Closed-form bounds for a C₂₂H₁₆ hydrocarbon with four hexagons in the Hubbard model

The molecule is C₂₂H₁₆, with the SMILES C=CC1=CC2=CC=CC3=C2C(=C1)C(=CC1=CC=CC=C1)C=C3. Its 22 carbons, numbered in that order, have one π orbital each, and the 25 bonds are 1–2–…–12, 13–14–…–20, 21–22, 3–12, 5–10, 9–22, 11–13, 13–21 and 15–20. The Hamiltonian is H = −t Σ hᵢⱼ + U Σ nᵢ↑nᵢ↓, where hᵢⱼ = Σσ (c†ᵢσ cⱼσ + h.c.) hops along a bond. Here t = 1 and U = 2.4, so energies are in units of t.

We bracket E₀, the lowest energy of this finite lattice model with 22 π electrons, from the bond graph and its spectrum. Working figures are rounded, while bounds come from interval arithmetic.

Bounds are rounded outwards (lower ones down, upper ones up), and working figures to the nearest. Gaps and percentages come from the printed bounds.

The graph is bipartite, with the 11 atoms 1, 3, 5, 7, 9, 11, 14, 16, 18, 20 and 21 on one sublattice and 11 on the other, so by Lieb's theorem the ground state has spin 0. Its adjacency matrix A has no zero eigenvalues, and the eigenvalues are ±x, where y = x² solves y¹¹ − 25y¹⁰ + 265y⁹ − … − 36 = 0. So x = 2.5073, 2.1537, 1.9083, 1.8228, 1.3853, 1.2889, 1 (three times), 0.6787 and 0.2636. Dropping the repulsion gives E₀ ≥ −2Σx ≥ −30.018.

At half filling the repulsion equals 1.2Σ(nᵢ − 1)². Shared equally among each atom's bonds, it leaves 25 dimers, whose lowest states are singlets at w/2 − √(w²/4 + 4), with w the mean of 2.4/degree over the two ends.

degrees | bonds | w | energy ≥
1 and 2 | 1 | 9/5 | −1.2932
2 and 2 | 7 | 6/5 | −1.4881
2 and 3 | 13 | 1 | −1.5616
3 and 3 | 4 | 4/5 | −1.6397

These add up to −38.5695, worse than dropping the repulsion. Give each atom all of its repulsion and half of each hop. Its d neighbours act as one orbital with hopping √d/2, so that star's lowest energy is 0.6 − √(0.36 + d). With one of degree 1, 14 of degree 2 and seven of degree 3, E₀ ≥ −0.5662 − 14×0.9363 − 7×1.2331 = −22.3061.

Langer and Mattis's bound splits H − 13.2 by spin, into two copies of Tσ + 0.6Σsᵢ(nᵢσ − ½), where Tσ is one spin's hopping and sᵢ = 2nᵢ,−σ − 1 = ±1 is conserved. With s the diagonal matrix of those signs, each is at least −½tr√(A² + 0.36 − 0.6(As + sA)). Changing sign on one sublattice reverses only the last term, so by concavity it can be dropped:
E₀ ≥ 13.2 − tr√(A² + 0.36) ≈ 13.2 − 2(2.5781 + 2.2357 + 2.0004 + 1.9190 + 1.5097 + 1.4217 + 3×1.1662 + 0.9059 + 0.6554) = −20.2490, and the certified bound is E₀ ≥ −20.249.

For upper bounds, let the two spins fill the negative levels of −A with opposite staggered potentials ±Δ. At Δ = 0.5, with ω = √(x² + Δ²), each eigenvalue ±x contributes −x²/ω to the hopping energy and Δ/ω to the total staggered moment.

x | eigenvalues | ω | x²/ω | Δ/ω
2.5073 | 2 | 2.5567 | 2.4589 | 0.1956
2.1537 | 2 | 2.2110 | 2.0979 | 0.2261
1.9083 | 2 | 1.9727 | 1.8460 | 0.2535
1.8228 | 2 | 1.8901 | 1.7579 | 0.2645
1.3853 | 2 | 1.4728 | 1.3030 | 0.3395
1.2889 | 2 | 1.3825 | 1.2016 | 0.3617
1.0000 | 6 | 1.1180 | 0.8945 | 0.4472
0.6787 | 2 | 0.8430 | 0.5464 | 0.5931
0.2636 | 2 | 0.5652 | 0.1229 | 0.8846

The hopping energy is −28.0362, and the moment per atom is m = 0.40547. Each atom's double occupancy is (1 − mᵢ²)/4, and uneven moments only lower the total, so this spin-density wave's repulsion is at most 13.2(1 − m²) ≈ 11.0298, and E₀ ≤ −17.006. A self-consistent unrestricted determinant reaches −17.076, with |n↑ − n↓| = 0.61 (1), 0.56 (14), 0.47 (4), 0.46 (2), 0.45 (12), 0.42 (6, 8, 22), 0.41 (21), 0.36 (16, 20), 0.34 (7, 18), 0.33 (13), 0.31 (3, 17, 19), 0.30 (11), 0.28 (9), 0.27 (5) and 0.26 (10, 15) on the atoms in brackets.

The free determinant Φ can also be mixed with Σ(nᵢ↑ − ½)(nᵢ↓ − ½)Φ. Φ's bond orders pᵢⱼ = (sign A)ᵢⱼ are 0.911 (1–2), 0.405 (2–3), 0.644 (3–4), 0.579 (3–12), 0.564 (4–5), 0.548 (5–6), 0.521 (5–10), 0.699 (6–7), 0.639 (7–8), 0.615 (8–9), 0.523 (9–10), 0.479 (9–22), 0.531 (10–11), 0.645 (11–12), 0.420 (11–13), 0.687 (13–14), 0.491 (13–21), 0.473 (14–15), 0.585 (15–16), 0.686 (16–17), 0.652 (17–18) and 0.787 (21–22) up to symmetry. Before rounding, they have Σp⁴ = 4.072 over all pairs and Σp³ = 5.988 over bonds. By Wick's theorem the new state has norm² v = (22 + 2×4.072)/16 = 1.884, and lies (30.017 + 2×5.988)/(4v) = 5.572 above Φ. This two-state mixture has about −16.817 + 2.786 − √(2.786² + 5.76v), and gives E₀ ≤ −18.345.

With the two-state mixture, −20.249 ≤ E₀ ≤ −18.345, a gap of 10% of that state's binding energy from separate atoms. Redoing the closed-form constructions at other U, with Δ retuned (to 0, the free determinant, for U ≤ 1), gives:

U | E₀ ≥ | ≤ spin-density wave | ≤ two-state mixture | gap to the best of these
0.5 | −27.447 | −27.267 | −27.350 | 0.35%
1 | −25.204 | −24.517 | −24.837 | 1.5%
2 | −21.497 | −19.025 | −20.142 | 6.7%
4 | −16.266 | −11.488 | −11.388 | 42%
8 | −10.534 | −6.107 | 5.441 | 72%
16 | −5.925 | −3.106 | 38.632 | 91%